# Ruling out fractional charges with products of consecutive integers: H₇²⁺ as a flat ring with equal angles and spacing 2.10 Å

H₇²⁺, as a flat ring with equal angles and spacing 2.10 Å. We keep all 5 electrons, in 7 atom-centred combinations of ROHF/cc-pVDZ orbitals of the quartet. They are 1 = s(H1), 2 = s(H2), 3 = s(H3), 4 = s(H4), 5 = s(H5), 6 = s(H6), 7 = s(H7). Only h_pp and the Coulomb integrals (pp|qq) are kept, with the mean field of the other repulsion integrals included in h.

H = Σ h_pq E_pq + ½ Σ (pq|rs) (E_pq E_rs − δ_qr E_ps), where E_pq = a†_p↑ a_q↑ + a†_p↓ a_q↓. It is defined by these rounded integrals, in units of 10 millihartree, with h_pq = h_qp and (pq|rs) = (qp|rs) = (rs|pq). Any others are zero.
h11 = −150, h22 = −151, h33 = −150, h44 = −150, h55 = −150, h66 = −150, h77 = −151
(11|11) = 64, (11|22) = 25, (11|33) = 14, (11|44) = 11, (11|55) = 11, (11|66) = 14, (11|77) = 25, (22|22) = 67, (22|33) = 25, (22|44) = 14, (22|55) = 11, (22|66) = 11, (22|77) = 14, (33|33) = 64, (33|44) = 25, (33|55) = 14, (33|66) = 11, (33|77) = 11, (44|44) = 65, (44|55) = 26, (44|66) = 14, (44|77) = 11, (55|55) = 65, (55|66) = 25, (55|77) = 14, (66|66) = 64, (66|77) = 25, (77|77) = 67

Proved bounds with decimals are rounded down, and the gaps between bounds come from the printed numbers. Means, estimates and other approximate numbers below are rounded one at a time, so a list of them can miss its exact total in the last digit, and one that shows as zero may just be small. The bounds and gains that are used to compare choices come from unrounded coefficients, so a proof with rounded ones can differ from them. Choices that are combined are tuned again together, so their gains do not simply add.

With no hopping, H depends only on the occupations n_p, which are 0, 1 or 2 and add up to 5:
H = Σ h_pp n_p + ½ Σ (pp|pp) n_p (n_p − 1) + Σ_{p<q} (pp|qq) n_p n_q.
Its lowest value E belongs to the best way of assigning whole electrons to the atoms' orbitals. Finding that is hard in general, and a lower bound that is to stay tight as a real molecule's bonds are pulled apart has to solve a problem of this type. The aim is to prove which assignment is best without listing them all.

## Letting the occupations be any real numbers

Eliminate n7 with the total, and complete the square in each of the others. The weights are all positive, and the constant that is left gives E ≥ −618.90. All the squares vanish when every orbital has the same potential, as in electronegativity equalization, which happens at
n ≈ (0.71, 0.72, 0.72, 0.70, 0.70, 0.72, 0.72).

## A good assignment

Rounding these so as to keep their total gives the occupations 1110011, with the energy −577. Now try moving one electron at a time.
From 1110011, the best moves change the energy by −14 for 1 → 4, −14 for 1 → 5, −13 for 2 → 4 and −13 for 7 → 5. Take 1 → 4.
From 0111011, the best moves change the energy by 1 for 2 → 1, 3 for 3 → 1, 4 for 3 → 5 and 0 for 4 → 5. None of them lowers it, so E ≤ −591.

## Using that they are integers

Any sum q of occupations, with signs, is an integer, so (q − k)(q − k − 1) ≥ 0 for every integer k. Products of any two of the n_p and 2 − n_p are nonnegative too. We may subtract positive multiples of these from H, so long as its quadratic part stays positive, and complete the squares again. A product can help only if it is negative where the bound is now reached. And if the proof is to be exact, the product must be zero for the best assignment.

So in each round we use the unrounded occupations to evaluate (q − k)(q − k − 1) for every short sum q, with the k that makes it lowest, and every product of two of the n_p and 2 − n_p. Each table below has up to ten of the negative ones, picked to favour those that are short, strongly negative, and zero for our assignment. Rounding their tuned multiples can make the quadratic part negative, so we try five choices of safety margin and number of decimals, and keep the first whose bound rounds up to the highest integer.

## Round 1

With sums of up to four occupations, there are 560 products to choose from.

| product | its value there | gain, if it alone is added (computed) |
| --- | --- | --- |
| n1 (n1 − 1) | −0.20 | 2.1 |
| n2 (n2 − 1) | −0.20 | 2.0 |
| n3 (n3 − 1) | −0.20 | 2.0 |
| n4 (n4 − 1) | −0.21 | 2.2 |
| n5 (n5 − 1) | −0.21 | 2.2 |
| n6 (n6 − 1) | −0.20 | 2.0 |
| n7 (n7 − 1) | −0.20 | 2.0 |
| (n2 + n3 − 1)(n2 + n3 − 2) | −0.25 | 3.9 |
| (n2 + n6 − 1)(n2 + n6 − 2) | −0.25 | 2.7 |
| (n2 + n7 − 1)(n2 + n7 − 2) | −0.25 | 2.8 |

Each of these is zero for 0111011.

Tuning all the multiples together, and leaving out those that add little, subtract
16.9 n1 (n1 − 1) + 16.3 n2 (n2 − 1) + 16.1 n3 (n3 − 1) + 15.6 n4 (n4 − 1) + 15.6 n5 (n5 − 1) + 16.1 n6 (n6 − 1) + 16.3 n7 (n7 − 1)
Completing the squares exactly then gives E ≥ −595.90.

## Round 2

With the best multiples the quadratic part becomes flat in some directions, so the bound is now reached on a whole line or plane, and what matters is a product's mean over a distribution there. The distribution that the products so far can't rule out has means and variances of about
(0.68, 0.75, 0.73, 0.68, 0.68, 0.73, 0.75) and (0.22, 0.19, 0.20, 0.22, 0.22, 0.20, 0.19).

| product | its mean there | gain, if it alone is added (computed) |
| --- | --- | --- |
| (n1 + n2 − 1)(n1 + n2 − 2) | −0.20 | 0.6 |
| (n1 + n7 − 1)(n1 + n7 − 2) | −0.20 | 0.6 |
| (n2 + n3 − 1)(n2 + n3 − 2) | −0.20 | 0.4 |
| (n3 + n4 − 1)(n3 + n4 − 2) | −0.21 | 0.7 |
| (n4 + n5 − 1)(n4 + n5 − 2) | −0.19 | 0.6 |
| (n5 + n6 − 1)(n5 + n6 − 2) | −0.21 | 0.7 |
| (n6 + n7 − 1)(n6 + n7 − 2) | −0.20 | 0.4 |
| (n1 + n4 − n6)(n1 + n4 − n6 − 1) | −0.21 | 0.3 |
| (n2 + n5 − n7)(n2 + n5 − n7 − 1) | −0.20 | 0.3 |
| (n2 − n4 − n7 + 1)(n2 − n4 − n7) | −0.20 | 0.3 |

Each of these is zero for 0111011.

Tuning all the multiples together, and leaving out those that add little, subtract in all
16.4 n1 (n1 − 1) + 15.2 n2 (n2 − 1) + 14.8 n3 (n3 − 1) + 14.8 n4 (n4 − 1) + 14.8 n5 (n5 − 1) + 14.8 n6 (n6 − 1) + 15 n7 (n7 − 1) + 3.9(n1 + n2 − 1)(n1 + n2 − 2) + 3.6(n1 + n7 − 1)(n1 + n7 − 2) + 2.6(n2 + n3 − 1)(n2 + n3 − 2) + 4.2(n3 + n4 − 1)(n3 + n4 − 2) + 4(n4 + n5 − 1)(n4 + n5 − 2) + 4.2(n5 + n6 − 1)(n5 + n6 − 2) + 2.6(n6 + n7 − 1)(n6 + n7 − 2)
Completing the squares exactly then gives E ≥ −591.31.

## Result

Every assignment has an integer energy, so the bound can be rounded up. That proves that E = −591 exactly for this Hamiltonian, and that no assignment is better than 0111011. Letting the occupations be any real numbers made the first bound too low by about 279 millihartree.

# The same method for 8 electrons in 7 orbitals of the molecule CC(F)(S)CN with its C2–C5 bond stretched to 1.75 Å

The molecule C₃H₈FNS (SMILES CC(F)(S)CN, with its heavy atoms numbered from the left), with its C2–C5 bond stretched from 1.54 to 1.75 Å. Bond lengths in Å: C2–F 1.38; C2–S 1.85. We keep 8 electrons in 7 atom-centred combinations of RHF/6-31G orbitals, and freeze the other 50. They are 1 = sp(C2→F), 2 = sp(F→C2), 3 = sp(C2→S), 4 = sp(S→C2), 5 = sp(C2→C5), 6 = sp(C5→C2), 7 = p(F). Only h_pp and the Coulomb integrals (pp|qq) are kept, with the mean field of the other repulsion integrals included in h.

H = Σ h_pq E_pq + ½ Σ (pq|rs) (E_pq E_rs − δ_qr E_ps), where E_pq = a†_p↑ a_q↑ + a†_p↓ a_q↓. It is defined by these rounded integrals, in units of 5 millihartree, with h_pq = h_qp and (pq|rs) = (qp|rs) = (rs|pq). Any others are zero.
h11 = −744, h22 = −947, h33 = −708, h44 = −478, h55 = −694, h66 = −481, h77 = −827
(11|11) = 149, (11|22) = 106, (11|33) = 125, (11|44) = 62, (11|55) = 124, (11|66) = 65, (11|77) = 86, (22|22) = 228, (22|33) = 78, (22|44) = 47, (22|55) = 76, (22|66) = 49, (22|77) = 176, (33|33) = 154, (33|44) = 79, (33|55) = 123, (33|66) = 64, (33|77) = 67, (44|44) = 113, (44|55) = 61, (44|66) = 43, (44|77) = 44, (55|55) = 154, (55|66) = 86, (55|77) = 65, (66|66) = 146, (66|77) = 45, (77|77) = 182

With no hopping, H depends only on the occupations n_p, which are 0, 1 or 2 and add up to 8:
H = Σ h_pp n_p + ½ Σ (pp|pp) n_p (n_p − 1) + Σ_{p<q} (pp|qq) n_p n_q.
Its lowest value E belongs to the best way of assigning whole electrons to the atoms' orbitals.

## Letting the occupations be any real numbers

Eliminate n7 with the total, and complete the square in each of the others. The weights are all positive, and the constant that is left gives E ≥ −3422.89. All the squares vanish when every orbital has the same potential, as in electronegativity equalization, which happens at
n ≈ (0.04, 2.24, 1.30, 1.13, 1.17, 0.81, 1.31).

## A good assignment

Rounding these so as to keep their total gives the occupations 0211112, with the energy −3397. Now try moving one electron at a time.
From 0211112, the best moves change the energy by 21 for 5 → 3, 2 for 7 → 1, 7 for 7 → 3 and 19 for 7 → 5. None of them lowers it, so E ≤ −3397.

## Round 1

With sums of up to four occupations, there are 560 products to choose from.

| product | its value there | gain, if it alone is added (computed) |
| --- | --- | --- |
| (n2 − 2)(n2 − 3) | −0.18 | 1.5 |
| (n3 − 1)(n3 − 2) | −0.21 | 1.6 |
| (n5 − 1)(n5 − 2) | −0.14 | 0.5 |
| (n7 − 1)(n7 − 2) | −0.22 | 2.3 |
| n2 (2 − n2) | −0.53 | 1.5 |
| n6 (n6 − 1) | −0.15 | 1.9 |
| (n2 + n3 − 3)(n2 + n3 − 4) | −0.25 | 2.1 |
| (n2 + n7 − 3)(n2 + n7 − 4) | −0.25 | 13.1 |
| (n3 + n5 − 2)(n3 + n5 − 3) | −0.25 | 3.0 |
| (n5 + n7 − 2)(n5 + n7 − 3) | −0.25 | 2.4 |

Each of these is zero for 0211112.

Tuning all the multiples together, and leaving out those that add little, subtract
13(n2 − 2)(n2 − 3) + 8(n3 − 1)(n3 − 2) + 10(n7 − 1)(n7 − 2) + 11 n6 (n6 − 1) + 57(n2 + n7 − 3)(n2 + n7 − 4)
Completing the squares exactly then gives E ≥ −3401.97.

## Round 2

With the best multiples, the squares now vanish at n ≈ (0.64, 2.00, 1.00, 1.30, 1.06, 1.00, 1.00).

| product | its value there | gain, if it alone is added (computed) |
| --- | --- | --- |
| (n4 − 1)(n4 − 2) | −0.21 | 1.3 |
| n1 (n1 − 1) | −0.23 | 0.4 |
| (n1 + n2 − 2)(n1 + n2 − 3) | −0.23 | 0.4 |
| (n1 + n3 − 1)(n1 + n3 − 2) | −0.23 | 0.9 |
| (n1 + n5 − 1)(n1 + n5 − 2) | −0.21 | 0.6 |
| (n1 + n6 − 1)(n1 + n6 − 2) | −0.23 | 0.2 |
| (n1 + n7 − 1)(n1 + n7 − 2) | −0.23 | 1.0 |
| (n1 − n5 + 1)(n1 − n5) | −0.24 | 0.2 |
| (n2 + n4 − 3)(n2 + n4 − 4) | −0.21 | 1.3 |
| (n4 + n5 − 2)(n4 + n5 − 3) | −0.23 | 1.2 |

Each of these is zero for 0211112.

Tuning all the multiples together, and leaving out those that add little, subtract in all
7.9(n2 − 2)(n2 − 3) + 12.1(n3 − 1)(n3 − 2) + 10.3(n7 − 1)(n7 − 2) + 17 n6 (n6 − 1) + 54.6(n2 + n7 − 3)(n2 + n7 − 4) + 5.8(n4 − 1)(n4 − 2) + 4(n1 + n3 − 1)(n1 + n3 − 2) + 3.6(n1 + n7 − 1)(n1 + n7 − 2) + 3.6(n4 + n5 − 2)(n4 + n5 − 3)
Completing the squares exactly then gives E ≥ −3398.98.

## Round 3

With the best multiples the quadratic part becomes flat in some directions, so the bound is now reached on a whole line or plane, and what matters is a product's mean over a distribution there. The distribution that the products so far can't rule out has means and variances of about
(0.24, 2.04, 1.12, 1.02, 1.04, 0.97, 1.57) and (0.26, 0.04, 0.11, 0.02, 0.07, 0.03, 0.25).

| product | its mean there | gain, if it alone is added (computed) |
| --- | --- | --- |
| (n5 − n7 + 1)(n5 − n7) | −0.19 | 0.0 |
| (n6 + n7 − 2)(n6 + n7 − 3) | −0.15 | 0.2 |
| (n1 + n2 + n5 − 3)(n1 + n2 + n5 − 4) | −0.17 | 0.1 |
| (n1 + n3 + n5 − 2)(n1 + n3 + n5 − 3) | −0.19 | 1.9 |
| (n2 + n7 − n5 − 2)(n2 + n7 − n5 − 3) | −0.17 | 0.2 |
| (n4 + n6 + n7 − 3)(n4 + n6 + n7 − 4) | −0.16 | 0.9 |
| (n4 + n7 − n5 − 1)(n4 + n7 − n5 − 2) | −0.20 | 0.2 |
| (n5 − n6 − n7 + 2)(n5 − n6 − n7 + 1) | −0.25 | 0.0 |
| (n1 + n3 + n5 − n6 − 1)(n1 + n3 + n5 − n6 − 2) | −0.24 | 1.7 |
| (n4 + n6 + n7 − n5 − 2)(n4 + n6 + n7 − n5 − 3) | −0.24 | 0.1 |

Each of these is zero for 0211112.

Tuning all the multiples together, and leaving out those that add little, subtract in all
8.2(n2 − 2)(n2 − 3) + 13.2(n3 − 1)(n3 − 2) + 11.3(n7 − 1)(n7 − 2) + 19.2 n6 (n6 − 1) + 50.7(n2 + n7 − 3)(n2 + n7 − 4) + 6.6(n4 − 1)(n4 − 2) + 2.9(n1 + n7 − 1)(n1 + n7 − 2) + 3.2(n4 + n5 − 2)(n4 + n5 − 3) + 15.5(n1 + n3 + n5 − 2)(n1 + n3 + n5 − 3)
Completing the squares exactly then gives E ≥ −3397.11.

## Result

Every assignment has an integer energy, so the bound can be rounded up. That proves that E = −3397 exactly for this Hamiltonian, and that no assignment is better than 0211112. Letting the occupations be any real numbers made the first bound too low by about 129 millihartree.

# The same method for 8 electrons in 7 orbitals of the molecule CC(F)(S)CN with its C2–C5 bond stretched to 2.05 Å

The molecule C₃H₈FNS (SMILES CC(F)(S)CN, with its heavy atoms numbered from the left), with its C2–C5 bond stretched from 1.54 to 2.05 Å. Bond lengths in Å: C2–F 1.38; C2–S 1.85. We keep 8 electrons in 7 atom-centred combinations of RHF/6-31G orbitals, and freeze the other 50. They are 1 = sp(C2→F), 2 = sp(F→C2), 3 = sp(C2→S), 4 = sp(S→C2), 5 = sp(C2→C5), 6 = sp(C5→C2), 7 = p(F). Only h_pp and the Coulomb integrals (pp|qq) are kept, with the mean field of the other repulsion integrals included in h.

H = Σ h_pq E_pq + ½ Σ (pq|rs) (E_pq E_rs − δ_qr E_ps), where E_pq = a†_p↑ a_q↑ + a†_p↓ a_q↓. It is defined by these rounded integrals, in units of 5 millihartree, with h_pq = h_qp and (pq|rs) = (qp|rs) = (rs|pq). Any others are zero.
h11 = −732, h22 = −941, h33 = −696, h44 = −474, h55 = −665, h66 = −430, h77 = −822
(11|11) = 149, (11|22) = 106, (11|33) = 125, (11|44) = 62, (11|55) = 118, (11|66) = 56, (11|77) = 85, (22|22) = 228, (22|33) = 78, (22|44) = 47, (22|55) = 74, (22|66) = 44, (22|77) = 176, (33|33) = 154, (33|44) = 79, (33|55) = 118, (33|66) = 56, (33|77) = 67, (44|44) = 114, (44|55) = 60, (44|66) = 39, (44|77) = 44, (55|55) = 143, (55|66) = 74, (55|77) = 64, (66|66) = 132, (66|77) = 41, (77|77) = 182

With no hopping, H depends only on the occupations n_p, which are 0, 1 or 2 and add up to 8:
H = Σ h_pp n_p + ½ Σ (pp|pp) n_p (n_p − 1) + Σ_{p<q} (pp|qq) n_p n_q.
Its lowest value E belongs to the best way of assigning whole electrons to the atoms' orbitals.

## Letting the occupations be any real numbers

Eliminate n7 with the total, and complete the square in each of the others. The weights are all positive, and the constant that is left gives E ≥ −3360.26. All the squares vanish when every orbital has the same potential, as in electronegativity equalization, which happens at
n ≈ (0.13, 2.23, 1.24, 1.13, 1.17, 0.79, 1.30).

## A good assignment

Rounding these so as to keep their total gives the occupations 0211112, with the energy −3333. Now try moving one electron at a time.
From 0211112, the best moves change the energy by 20 for 5 → 3, −2 for 7 → 1, 6 for 7 → 3 and 14 for 7 → 5. Take 7 → 1.
From 1211111, the best moves change the energy by 8 for 1 → 3, 16 for 1 → 5, 2 for 1 → 7 and 24 for 5 → 3. None of them lowers it, so E ≤ −3335.

## Round 1

With sums of up to four occupations, there are 560 products to choose from.

| product | its value there | gain, if it alone is added (computed) |
| --- | --- | --- |
| (n2 − 2)(n2 − 3) | −0.18 | 1.4 |
| (n3 − 1)(n3 − 2) | −0.18 | 1.0 |
| (n5 − 1)(n5 − 2) | −0.14 | 0.5 |
| (n7 − 1)(n7 − 2) | −0.21 | 2.1 |
| n2 (2 − n2) | −0.51 | 1.4 |
| n6 (n6 − 1) | −0.16 | 2.3 |
| (n2 + n3 − 3)(n2 + n3 − 4) | −0.25 | 2.2 |
| (n2 + n7 − 3)(n2 + n7 − 4) | −0.25 | 14.4 |
| (n3 + n7 − 2)(n3 + n7 − 3) | −0.25 | 2.1 |
| (n5 + n7 − 2)(n5 + n7 − 3) | −0.25 | 2.4 |

Each of these is zero for 1211111.

Tuning all the multiples together, and leaving out those that add little, subtract
8(n2 − 2)(n2 − 3) + 5(n7 − 1)(n7 − 2) + 11 n6 (n6 − 1) + 61(n2 + n7 − 3)(n2 + n7 − 4)
Completing the squares exactly then gives E ≥ −3341.24.

## Round 2

With the best multiples, the squares now vanish at n ≈ (0.58, 2.00, 1.16, 1.23, 1.03, 1.00, 1.00).

| product | its value there | gain, if it alone is added (computed) |
| --- | --- | --- |
| (n3 − 1)(n3 − 2) | −0.13 | 0.4 |
| (n4 − 1)(n4 − 2) | −0.18 | 1.4 |
| n1 (n1 − 1) | −0.24 | 1.1 |
| (n1 + n2 − 2)(n1 + n2 − 3) | −0.24 | 1.1 |
| (n1 + n5 − 1)(n1 + n5 − 2) | −0.24 | 1.5 |
| (n1 + n6 − 1)(n1 + n6 − 2) | −0.24 | 0.6 |
| (n1 + n7 − 1)(n1 + n7 − 2) | −0.24 | 1.4 |
| (n1 − n3 + 1)(n1 − n3) | −0.24 | 0.4 |
| (n1 − n5 + 1)(n1 − n5) | −0.25 | 0.6 |
| (n3 + n4 − 2)(n3 + n4 − 3) | −0.24 | 3.0 |

Each of these is zero for 1211111.

Tuning all the multiples together, and leaving out those that add little, subtract in all
5.9(n2 − 2)(n2 − 3) + 7(n7 − 1)(n7 − 2) + 16.6 n6 (n6 − 1) + 57.6(n2 + n7 − 3)(n2 + n7 − 4) + 2.7(n4 − 1)(n4 − 2) + 4.3(n1 + n2 − 2)(n1 + n2 − 3) + 4.7(n1 + n7 − 1)(n1 + n7 − 2) + 10.7(n3 + n4 − 2)(n3 + n4 − 3)
Completing the squares exactly then gives E ≥ −3337.39.

## Round 3

With the best multiples the quadratic part becomes flat in some directions, so the bound is now reached on a whole line or plane, and what matters is a product's mean over a distribution there. The distribution that the products so far can't rule out has means and variances of about
(0.52, 2.01, 1.00, 1.02, 1.06, 0.98, 1.41) and (0.28, 0.01, 0.03, 0.02, 0.02, 0.02, 0.24).

| product | its mean there | gain, if it alone is added (computed) |
| --- | --- | --- |
| (n1 + n3 − 1)(n1 + n3 − 2) | −0.12 | 0.4 |
| (n4 + n7 − 2)(n4 + n7 − 3) | −0.11 | 0.6 |
| (n6 + n7 − 2)(n6 + n7 − 3) | −0.12 | 0.6 |
| (n1 + n3 + n5 − 2)(n1 + n3 + n5 − 3) | −0.19 | 1.9 |
| (n1 + n3 − n4)(n1 + n3 − n4 − 1) | −0.20 | 0.6 |
| (n1 + n3 − n6)(n1 + n3 − n6 − 1) | −0.21 | 1.1 |
| (n1 + n5 − n6)(n1 + n5 − n6 − 1) | −0.17 | 0.3 |
| (n4 + n6 + n7 − 3)(n4 + n6 + n7 − 4) | −0.19 | 1.4 |
| (n1 + n3 + n5 − n4 − 1)(n1 + n3 + n5 − n4 − 2) | −0.24 | 1.6 |
| (n1 + n3 + n5 − n6 − 1)(n1 + n3 + n5 − n6 − 2) | −0.23 | 1.8 |

Each of these is zero for 1211111.

Tuning all the multiples together, and leaving out those that add little, subtract in all
11(n2 − 2)(n2 − 3) + 9(n7 − 1)(n7 − 2) + 19 n6 (n6 − 1) + 46(n2 + n7 − 3)(n2 + n7 − 4) + 5(n1 + n2 − 2)(n1 + n2 − 3) + (n1 + n7 − 1)(n1 + n7 − 2) + 12(n3 + n4 − 2)(n3 + n4 − 3) + 18(n1 + n3 + n5 − 2)(n1 + n3 + n5 − 3)
Completing the squares exactly then gives E ≥ −3335.82.

## Result

Every assignment has an integer energy, so the bound can be rounded up. That proves that E = −3335 exactly for this Hamiltonian, and that no assignment is better than 1211111. Letting the occupations be any real numbers made the first bound too low by about 126 millihartree.

# The same method for 8 electrons in 7 orbitals of the molecule CC(F)(S)CN with its C2–C5 bond stretched to 2.85 Å

The molecule C₃H₈FNS (SMILES CC(F)(S)CN, with its heavy atoms numbered from the left), with its C2–C5 bond stretched from 1.54 to 2.85 Å. Bond lengths in Å: C2–F 1.38; C2–S 1.85. We keep 8 electrons in 7 atom-centred combinations of RHF/6-31G orbitals, and freeze the other 50. They are 1 = sp(C2→F), 2 = sp(F→C2), 3 = sp(C2→S), 4 = sp(S→C2), 5 = sp(C2→C5), 6 = p(C5→C2), 7 = p(F). Only h_pp and the Coulomb integrals (pp|qq) are kept, with the mean field of the other repulsion integrals included in h.

H = Σ h_pq E_pq + ½ Σ (pq|rs) (E_pq E_rs − δ_qr E_ps), where E_pq = a†_p↑ a_q↑ + a†_p↓ a_q↓. It is defined by these rounded integrals, in units of 5 millihartree, with h_pq = h_qp and (pq|rs) = (qp|rs) = (rs|pq). Any others are zero.
h11 = −712, h22 = −933, h33 = −676, h44 = −468, h55 = −619, h66 = −335, h77 = −814
(11|11) = 148, (11|22) = 106, (11|33) = 125, (11|44) = 62, (11|55) = 109, (11|66) = 41, (11|77) = 85, (22|22) = 228, (22|33) = 78, (22|44) = 47, (22|55) = 70, (22|66) = 36, (22|77) = 176, (33|33) = 152, (33|44) = 79, (33|55) = 109, (33|66) = 41, (33|77) = 67, (44|44) = 114, (44|55) = 58, (44|66) = 32, (44|77) = 44, (55|55) = 128, (55|66) = 53, (55|77) = 61, (66|66) = 110, (66|77) = 34, (77|77) = 182

With no hopping, H depends only on the occupations n_p, which are 0, 1 or 2 and add up to 8:
H = Σ h_pp n_p + ½ Σ (pp|pp) n_p (n_p − 1) + Σ_{p<q} (pp|qq) n_p n_q.
Its lowest value E belongs to the best way of assigning whole electrons to the atoms' orbitals.

## Letting the occupations be any real numbers

Eliminate n7 with the total, and complete the square in each of the others. The weights are all positive, and the constant that is left gives E ≥ −3265.52. All the squares vanish when every orbital has the same potential, as in electronegativity equalization, which happens at
n ≈ (0.01, 2.28, 1.23, 1.15, 1.39, 0.66, 1.27).

## A good assignment

Rounding these so as to keep their total gives the occupations 0211211, with the energy −3228. Now try moving one electron at a time.
From 0211211, the best moves change the energy by −8 for 5 → 1, −2 for 5 → 3, −4 for 5 → 7 and 3 for 6 → 7. Take 5 → 1.
From 1211111, the best moves change the energy by 6 for 1 → 3, 8 for 1 → 5, 4 for 1 → 7 and 27 for 2 → 7. None of them lowers it, so E ≤ −3236.

## Round 1

With sums of up to four occupations, there are 560 products to choose from.

| product | its value there | gain, if it alone is added (computed) |
| --- | --- | --- |
| (2 − n1)(2 − n2) | −0.56 | 2.0 |
| (n2 − 2)(n2 − 3) | −0.20 | 2.0 |
| (n3 − 1)(n3 − 2) | −0.18 | 0.9 |
| (n4 − 1)(n4 − 2) | −0.13 | 1.0 |
| (n5 − 1)(n5 − 2) | −0.24 | 2.8 |
| (n7 − 1)(n7 − 2) | −0.20 | 1.7 |
| n2 (2 − n2) | −0.64 | 2.0 |
| n6 (n6 − 1) | −0.22 | 6.1 |
| (n2 + n3 − 3)(n2 + n3 − 4) | −0.25 | 2.2 |
| (n3 + n7 − 2)(n3 + n7 − 3) | −0.25 | 2.4 |

Each of these is zero for 1211111.

Tuning all the multiples together, and leaving out those that add little, subtract
11(n3 − 1)(n3 − 2) + 9.9(n5 − 1)(n5 − 2) + 26.8(n7 − 1)(n7 − 2) + 8.7 n2 (2 − n2) + 30.5 n6 (n6 − 1)
Completing the squares exactly then gives E ≥ −3248.85.

## Round 2

With the best multiples the quadratic part becomes flat in some directions, so the bound is now reached on a whole line or plane, and what matters is a product's mean over a distribution there. The distribution that the products so far can't rule out has means and variances of about
(0.44, 1.94, 1.01, 1.14, 1.01, 0.98, 1.49) and (0.00, 0.11, 0.01, 0.00, 0.01, 0.02, 0.25).

| product | its mean there | gain, if it alone is added (computed) |
| --- | --- | --- |
| (n4 − 1)(n4 − 2) | −0.12 | 0.9 |
| n1 (n1 − 1) | −0.25 | 2.2 |
| (n1 + n3 − 1)(n1 + n3 − 2) | −0.24 | 1.6 |
| (n1 + n4 − 1)(n1 + n4 − 2) | −0.24 | 1.4 |
| (n1 + n5 − 1)(n1 + n5 − 2) | −0.24 | 1.0 |
| (n1 + n6 − 1)(n1 + n6 − 2) | −0.22 | 0.5 |
| (n1 − n3 + 1)(n1 − n3) | −0.24 | 0.3 |
| (n1 − n5 + 1)(n1 − n5) | −0.23 | 0.3 |
| (n1 − n6 + 1)(n1 − n6) | −0.23 | 0.9 |
| (n2 + n7 − 3)(n2 + n7 − 4) | −0.22 | 7.4 |

Each of these is zero for 1211111.

Tuning all the multiples together, and leaving out those that add little, subtract in all
10.2(n3 − 1)(n3 − 2) + 8.2(n5 − 1)(n5 − 2) + 12.6(n7 − 1)(n7 − 2) + 7.2 n2 (2 − n2) + 23.8 n6 (n6 − 1) + 10.5(n4 − 1)(n4 − 2) + 5.3(n1 + n3 − 1)(n1 + n3 − 2) + 4.4(n1 − n6 + 1)(n1 − n6) + 47.4(n2 + n7 − 3)(n2 + n7 − 4)
Completing the squares exactly then gives E ≥ −3237.80.

## Round 3

With the best multiples the quadratic part becomes flat in some directions, so the bound is now reached on a whole line or plane, and what matters is a product's mean over a distribution there. The distribution that the products so far can't rule out has means and variances of about
(0.35, 2.00, 1.14, 1.04, 1.14, 0.96, 1.37) and (0.38, 0.00, 0.12, 0.03, 0.12, 0.04, 0.23).

| product | its mean there | gain, if it alone is added (computed) |
| --- | --- | --- |
| (n1 + n7 − 1)(n1 + n7 − 2) | −0.18 | 0.5 |
| (n3 + n4 − 2)(n3 + n4 − 3) | −0.11 | 0.8 |
| (n4 + n7 − 2)(n4 + n7 − 3) | −0.11 | 0.4 |
| (n6 + n7 − 2)(n6 + n7 − 3) | −0.11 | 0.3 |
| (n1 + n2 + n7 − 3)(n1 + n2 + n7 − 4) | −0.18 | 0.9 |
| (n1 + n3 + n5 − 2)(n1 + n3 + n5 − 3) | −0.20 | 1.4 |
| (n1 + n7 − n2 + 1)(n1 + n7 − n2) | −0.18 | 0.2 |
| (n1 + n7 − n4)(n1 + n7 − n4 − 1) | −0.21 | 0.7 |
| (n4 + n6 + n7 − 3)(n4 + n6 + n7 − 4) | −0.20 | 1.4 |
| (n4 + n7 − n5 − 1)(n4 + n7 − n5 − 2) | −0.18 | 0.3 |

Each of these is zero for 1211111.

Tuning all the multiples together, and leaving out those that add little, subtract in all
9(n7 − 1)(n7 − 2) + 4 n2 (2 − n2) + 31 n6 (n6 − 1) + 8(n1 + n3 − 1)(n1 + n3 − 2) + 46(n2 + n7 − 3)(n2 + n7 − 4) + 6(n3 + n4 − 2)(n3 + n4 − 3) + 13(n1 + n2 + n7 − 3)(n1 + n2 + n7 − 4) + 13(n1 + n3 + n5 − 2)(n1 + n3 + n5 − 3)
Completing the squares exactly then gives E ≥ −3236.21.

## Result

Every assignment has an integer energy, so the bound can be rounded up. That proves that E = −3236 exactly for this Hamiltonian, and that no assignment is better than 1211111. Letting the occupations be any real numbers made the first bound too low by about 148 millihartree.